The C1–C3 spin correlation in the cyclopentadienyl anion from energy bounds alone

The cyclopentadienyl anion, C₅H₅⁻, is the planar ring CH–CH–CH–CH–CH, numbered 1 to 5 in that order. The ring atoms lie on a circle in the yz plane, with z pointing from its centre to C1 and numbers increasing from +z towards +y, and outside bonds are radial. Its bonds, and their symmetric copies, are C1–C2 = 1.42 and C–H = 1.09 Å. Ĥ is the Coulomb Hamiltonian of 6 π electrons (30 more are frozen) in 5 orbitals: π₁² π₂² π₃² of Hartree–Fock (RHF) in cc-pVDZ, and the 2 virtual π combinations closest to the STO-3G space. Its rounded integrals define a finite-basis problem, not the continuum one. Energies are in mEh, with totals counted from E(RHF) = −192.206 Eh. The Fock levels are π₁ −264, π₂ −56, π₃ −56, π₄ 581 and π₅ 581. Percentages are uncertified weights of vectors in excitations i → a of the RHF determinant (only the largest are listed).

ψ is the lowest of 28 ¹A₁ states (in C₂v), and A is the C1–C3 spin correlation, the scalar product of the π spins on the two atoms, averaged over its C₂v images. Operators are projected on these states. Atomic orbitals are the valence STO-3G functions, projected on the active orbitals and Löwdin-orthogonalized. Enclose ⟨A⟩ in ψ from the concavity of the lowest energy of Ĥ + λA, using a sharp floor under the second level and these trial states, found anew at each λ in fixed orbitals: Ritz vectors in the Hartree–Fock determinant's Krylov spaces. Bounds are rounded outwards. Widths are taken from the printed bounds; other table entries, intermediate steps and diagnostics use unrounded values.

As exceptions, the worked example's bounds on ⟨A⟩, its δ, each λ* and ratios quoted in the text come from the printed numbers. The Ritz bound U is rounded up, and Temple's L down.

The RHF value is −0.0229. A's spectrum lies between A₋ = −0.5 and A₊ = 0.125. With ψ as a trial state, the lowest ¹A₁ level of Ĥ + λ(A + 0.02) obeys E₀(λ) ≤ E₀(0) + λ(⟨A⟩ + 0.02). So ⟨A⟩ is enclosed by a Ritz bound U ≥ E₀(0) and Temple's L = E − σ²/(β − E) ≤ E₀(±λ), where E and σ are a trial state's mean energy and spread. β is the second level (at λ = 0, 40% π₃ → π₅) rounded down, and is proved by an untimed Cholesky factorization after lifting the lowest state. λ is in mEh.

Krylov 2 (2 functions) has U = −39.49. At λ = 500, L = −42.294 − 67.437²/(241 + 42.294) ≈ −58.35, so ⟨A⟩ ≥ −0.02 + (−58.35 + 39.49)/500 ≈ −0.058. At λ = −500, L = −48.226 − 60.593²/(326 + 48.226) ≈ −58.04, so ⟨A⟩ ≤ −0.02 + (−39.49 + 58.04)/500 ≈ 0.018.
λ | E | σ | β | L | ⟨A⟩
−2000 | −100.71 | 138 | 283 | −150.68 | ≤ 0.036
−1000 | −63.66 | 78.3 | 323 | −79.52 | ≤ 0.021
−500 | −48.23 | 60.6 | 326 | −58.04 | ≤ 0.018
−200 | −41.86 | 54.7 | 319 | −50.15 | ≤ 0.034
−100 | −40.46 | 53.6 | 314 | −48.57 | ≤ 0.071
0 | −39.50 | 53.1 | 308 | −47.62 | –
100 | −38.99 | 53.5 | 299 | −47.46 | ≥ −0.100
200 | −38.98 | 54.9 | 289 | −48.19 | ≥ −0.064
500 | −42.29 | 67.4 | 241 | −58.35 | ≥ −0.058
1000 | −62.22 | 119 | 141 | −132.24 | ≥ −0.113
2000 | −201.23 | 327 | 21 | −682.38 | ≥ −0.342

Summed over excited states, the uncertified curvature −E₀″(0) is χ = 2×0.0438²/349 (40% π₃ → π₅) + 2×0.0437²/439 (41% π₂ → π₄) + 2×0.0703²/553 (74% π₁ → π₅) + 2×0.0515²/823 (24% π₃² → π₅²) + … ≈ 6.16×10⁻⁵. If the uncertainty δ = U − L(0) = 8.13 and χ stayed constant, ±λ would give a width of 2δ/λ + χλ, which is least, 0.063, at λ* = √(16.26/(6.16×10⁻⁵)) ≈ 510. Of the actual 0.076, rounding aside, about 45% comes from the errors of L, 45% from curvature and the rest from the error of U.

For each trial space, trying round λ in a range set by λ*, the excitation gap and A's spread, and with the width in units of 0.0101, the distance from RHF's −0.0229 to the uncertified true −0.0128:
trial | dimension | ms each | δ | λ* | best λ tried | lower | upper | width
RHF | 1 | <0.1 | 120 | 2000 | 500, −1000 | −0.33 | A₊ | 45
Krylov 2 | 2 | <0.1 | 8.1 | 510 | ±500 | −0.058 | 0.018 | 7.5
Krylov 4 | 4 | 0.1 | 0.0070 | 15 | ±20 | −0.0139 | −0.0118 | 0.21

From Krylov 2 to Krylov 4, δ shrinks 1200-fold and the width 36-fold. The RHF value, −0.02292, is first excluded by Krylov 4, and that proves that correlation in this space raises ⟨A⟩ by 0.0090 to 0.0112. ⟨A⟩ is negative, as Krylov 4 is the first to prove.